An acceptor in a cubic valence band

The Luttinger parameters are γ₁ = 1, γ₂ = 0.05 and γ₃ = 0.2. With spin-3/2 matrices J, in effective atomic units, H = 0.5625p² − 0.05Σ_a p_a²J_a² − 0.2Σ_(a<b) p_ap_b(J_aJ_b + J_bJ_a) − 1/r. Enclose E, the lowest level with F_z = L_z + J_z ≡ 1/2 mod 4 and odd parity, in the 3D continuum.

Bounds, including intermediate ones, are rounded outwards (lower ones down, upper ones up); even an exact value may get a small safety margin. Gaps and percentages come from the printed numbers.

The bands' inverse masses are 0.9 and 1.1 along [001], and 0.6 and 1.4 along [111]. The kinetic energy is ½p·Gp for a 12×12 matrix G, whose symmetric choice has eigenvalues 0.3838 (×4), 1.016 (×4), 1.5 (×2) and 1.7 (×2). The momenta commute, so −0.25iε_abc J_c + 0.2iε_abc J_c³ can be added to G_ab for free, which makes them 0.6 (×8), 1.5 (×2) and 2.1 (×2).

The kinetic energy is at least 0.2995p², and the sector's lowest Coulomb level has n = 2, so E ≥ −1/(2·0.599·2²) ≥ −0.2087. From above, the trial function r e^(−λr) with nℓ, m, spin = 2p, 1, −1/2 has ⟨H⟩ = 0.49λ² − 0.5λ, and λ = 0.51 gives E ≤ −0.1275.

To prove E ≥ ε, show that H − ε has no negative eigenvalue. For a share t of the kinetic energy, write H − ε = [t(p² + λ²)/2 − 1/r] + W. The bracket is diagonal in the Sturmians, which are Coulomb functions with the common exponent λ and ⟨1/r⟩ = 1. Its entries are tλn − 1, with n = radial nodes + ℓ + 1, so only the first few are negative. W is a sum of squares ‖Xψ‖². Projecting each Xψ on a few Sturmians can only lower it, and leaves a finite matrix (Bazley–Fox).

Now every square is projected on n ≤ N + 1 and ℓ ≤ max ℓ + 1. The upper bound is Rayleigh–Ritz's on n ≤ N, with its own λ, and both are checked in interval arithmetic.
N | max ℓ | functions | λ | t | lower | upper | gap/binding | seconds, given λ
2 | 1 | 3 | 0.8 | 0.56 | −0.1803 | −0.1658 | 0.083 | 0.08
3 | 2 | 6 | 0.75 | 0.59 | −0.1779 | −0.1658 | 0.069 | 0.09
4 | 3 | 16 | 1 | 0.35 | −0.17518 | −0.17385 | 0.0076 | 0.09
6 | 5 | 47 | 1.2 | 0.24 | −0.174598 | −0.174473 | 7.2e-4 | 0.1
8 | 6 | 89 | 1.2 | 0.24 | −0.174535 | −0.174496 | 2.2e-4 | 0.1
11 | 7 | 212 | 1.5 | 0.15 | −0.1745122 | −0.17450686 | 3.1e-5 | 0.2
15 | 8 | 356 | 1.5 | 0.15 | −0.17450855 | −0.17450753 | 5.8e-6 | 0.5
19 | 9 | 690 | 2 | 0.087 | −0.17450787 | −0.17450773 | 8.0e-7 | 2
The binding energy obeys 0.17450773 ≤ −E ≤ 0.17450787, and relative gaps use its lower end. The earlier lower bound falls short of the best upper one by 20% (G's least eigenvalue).

At N = 11 and ε = −0.1745122, W = ½p·(G − 0.15)p + 0.0057622.

Keeping only the lowest angular momenta, at N = 11 and the same λ, with t searched afresh:
max ℓ | its weight in ψ at N = 19 (uncertified) | lower | upper
1 | 0.9743 | −0.1823 | −0.1658
3 | 0.0251 | −0.17469 | −0.17427
5 | 5.3e-4 | −0.1745161 | −0.1745008

The best Ritz function's moments (uncertified), with the first trial's in brackets, are ⟨1/r⟩ ≈ 0.349 (0.255), ⟨r⟩ ≈ 3.60 (4.90), ⟨p²⟩ ≈ 0.503 (0.260), ⟨J_z⟩ ≈ 0.702 (−0.500) and ⟨J_z²⟩ ≈ 1.23 (0.250).

Other levels, bounded the same way:
sector | level | lower | upper | level − E ≥ | ≤
F_z ≡ 3/2 mod 4, even | 1 | −0.55088 | −0.55064 | −0.37638 | −0.37613
F_z ≡ 1/2 mod 4, even | 1 | −0.55088 | −0.55064 | −0.37638 | −0.37613
F_z ≡ 3/2 mod 4, odd | 1 | −0.17452 | −0.17450 | −0.00002 | 0.00001

Varying a factor on γ₂ and γ₃:
factor | binding at least | at most
0.3 | 0.13552 | 0.13553
0.6 | 0.14917 | 0.14918
0.9 | 0.16718 | 0.16720
1 | 0.17450 | 0.17451